Completing the square for a linear rotor in an axial field

(a) A linear rotor has H = L² + V with V = 6 cos²θ − 10 cos³θ, in units of its rotational constant. E₀ is its lowest energy. Bound E₀ from below by factorizing H, and from above by a trial state.
(b) As in (a), with V = 16 cos²θ − 10 cos³θ.

Bounds are rounded outwards (lower ones down, upper ones up). Gaps, and the percentages by which bounds miss, come from the rounded numbers as printed.

(a) The ground state has no node, so work among functions of θ alone. Here ∇²ψ = ψ″ + ψ′ cot θ, with weight sin θ. With c = cos θ ∈ [−1, 1], V = 6c² − 10c³.

For real W(θ), integrating ‖ψ′ + Wψ‖² by parts gives H = A†A + U, with A = d/dθ + W and U = V + div W − W², where div W = W′ + W cot θ. As A†A ≥ 0, E₀ ≥ inf U, and a number lies under U if the difference can be written with no negative term.

With W = ac² sin θ, U = a²c⁶ − a²c⁴ + (4a − 10)c³ + 6c² − 2ac, and inf U is largest near a = 1.71. For W = 2c² sin θ,
  div W = 8c³ − 4c and W² = 4c⁴ − 4c⁶
  U = 4c⁶ − 4c⁴ − 2c³ + 6c² − 4c
  U + 35/32 = 4c⁶ − 4c⁴ − 2c³ + 6c² − 4c + 35/32 = (c − 3/4)²[4c²(c + 3/4)² + (1/2)(c − 5/4)² + 21/32] + (73/64)(c − 1/2)² ≥ 0
so E₀ ≥ −35/32 > −1.10.

Upper bound. The mean energy of any trial state is at least E₀. Take ψ = 1 + c, so that ψ′ = −sin θ. Averaging over the normalized measure, ⟨cⁿ⁺²⟩/⟨cⁿ⟩ = (n + 1)/(n + 3) and odd moments vanish, so ⟨c²⟩ = 1/3 and ⟨c⁴⟩ = 1/5. Then
  norm = ⟨c² + 2c + 1⟩ = 1/3 + 1 = 4/3
  kinetic = ⟨−c² + 1⟩ = −1/3 + 1 = 2/3
  potential = ⟨−10c⁵ − 14c⁴ + 2c³ + 6c²⟩ = −14/5 + 2 = −4/5
and E₀ ≤ (2/3 − 4/5)/(4/3) = −1/10 = −0.1.

A more flexible state does better. Take ψ = 1 + 3c/2 + c²/2, so that ψ′ = (−c − 3/2) sin θ. With ⟨c⁶⟩ = 1/7 as well,
  norm = ⟨c⁴/4 + 3c³/2 + 13c²/4 + 3c + 1⟩ = 1/20 + 13/12 + 1 = 32/15
  kinetic = ⟨−c⁴ − 3c³ − 5c²/4 + 3c + 9/4⟩ = −1/5 − 5/12 + 9/4 = 49/30
  potential = ⟨−5c⁷/2 − 27c⁶/2 − 47c⁵/2 − 21c⁴/2 + 8c³ + 6c²⟩ = −27/14 − 21/10 + 2 = −71/35
and E₀ ≤ (49/30 − 71/35)/(32/15) = −83/448 < −0.18.

So −1.10 ≤ E₀ ≤ −0.18, a gap of 25% of the zero-point energy (3.73). Numerically (uncertified) E₀ ≈ −0.266. On the same scale the lower bound misses it by 22%, and the upper bounds −0.10 and −0.18 by 4.5% and 2.3%. In the numerical state, ⟨A†A⟩ makes up 36% of E₀ + 35/32 and ⟨U + 35/32⟩ the other 64%.

(b) With c = cos θ ∈ [−1, 1], V = 16c² − 10c³.

With W = ac sin θ, U = a²c⁴ − 10c³ + (−a² + 3a + 16)c² − a, and inf U is largest near a = −2.00. For W = −2c sin θ,
  div W = 2 − 6c² and W² = 4c² − 4c⁴
  U = 4c⁴ − 10c³ + 6c² + 2
  U − 2 = 4c⁴ − 10c³ + 6c² = c²(1 − c)(6 − 4c) ≥ 0
so E₀ ≥ 2.

With W = (kc² + bc + a) sin θ, U = k²c⁶ + 2bkc⁵ + (2ak + b² − k²)c⁴ + (2ab − 2bk + 4k − 10)c³ + (a² − 2ak − b² + 3b + 16)c² + (−2ab + 2a − 2k)c − a² − b, and inf U is largest near a = 0.309, b = −2.86 and k = 1.09. For W = (5c²/4 − 35c/12 + 1/3) sin θ,
  div W = 5c³ − 35c²/4 − 11c/6 + 35/12 and W² = −25c⁶/16 + 175c⁵/24 − 70c⁴/9 − 385c³/72 + 443c²/48 − 35c/18 + 1/9
  U = 25c⁶/16 − 175c⁵/24 + 70c⁴/9 + 25c³/72 − 95c²/48 + c/9 + 101/36
  U − 143/54 = (c + 1/3)²[(c − 1/2)²[(1 − c)(125/24 − 25c/16) + 365/5568] + (3025/4176)(c − 81/220)²] + 23c²/162 ≥ 0
so E₀ ≥ 143/54 > 2.64.

Upper bound. Take ψ = 1 + c, so that ψ′ = −sin θ. Averaging over the normalized measure, ⟨cⁿ⁺²⟩/⟨cⁿ⟩ = (n + 1)/(n + 3) and odd moments vanish, so ⟨c²⟩ = 1/3 and ⟨c⁴⟩ = 1/5. Then
  norm = ⟨c² + 2c + 1⟩ = 1/3 + 1 = 4/3
  kinetic = ⟨−c² + 1⟩ = −1/3 + 1 = 2/3
  potential = ⟨−10c⁵ − 4c⁴ + 22c³ + 16c²⟩ = −4/5 + 16/3 = 68/15
and E₀ ≤ (2/3 + 68/15)/(4/3) = 39/10 = 3.9.

A more flexible state does better. Take ψ = 1 + c/3 − 2c²/3, so that ψ′ = (4c/3 − 1/3) sin θ. With ⟨c⁶⟩ = 1/7 as well,
  norm = ⟨4c⁴/9 − 4c³/9 − 11c²/9 + 2c/3 + 1⟩ = 4/45 − 11/27 + 1 = 92/135
  kinetic = ⟨−16c⁴/9 + 8c³/9 + 5c²/3 − 8c/9 + 1/9⟩ = −16/45 + 5/9 + 1/9 = 14/45
  potential = ⟨−40c⁷/9 + 104c⁶/9 + 46c⁵/9 − 236c⁴/9 + 2c³/3 + 16c²⟩ = 104/63 − 236/45 + 16/3 = 548/315
and E₀ ≤ (14/45 + 548/315)/(92/135) = 969/322 < 3.01.

So 2.64 ≤ E₀ ≤ 3.01, a gap of 13% of the zero-point energy. Numerically (uncertified) E₀ ≈ 2.846. On the same scale the lower bounds 2.00 and 2.64 miss it by 30% and 7.2%, and the upper bounds 3.90 and 3.01 by 37% and 5.8%. In the numerical state, and for the last W, ⟨A†A⟩ makes up 8% of E₀ − 143/54 and ⟨U − 143/54⟩ the other 92%.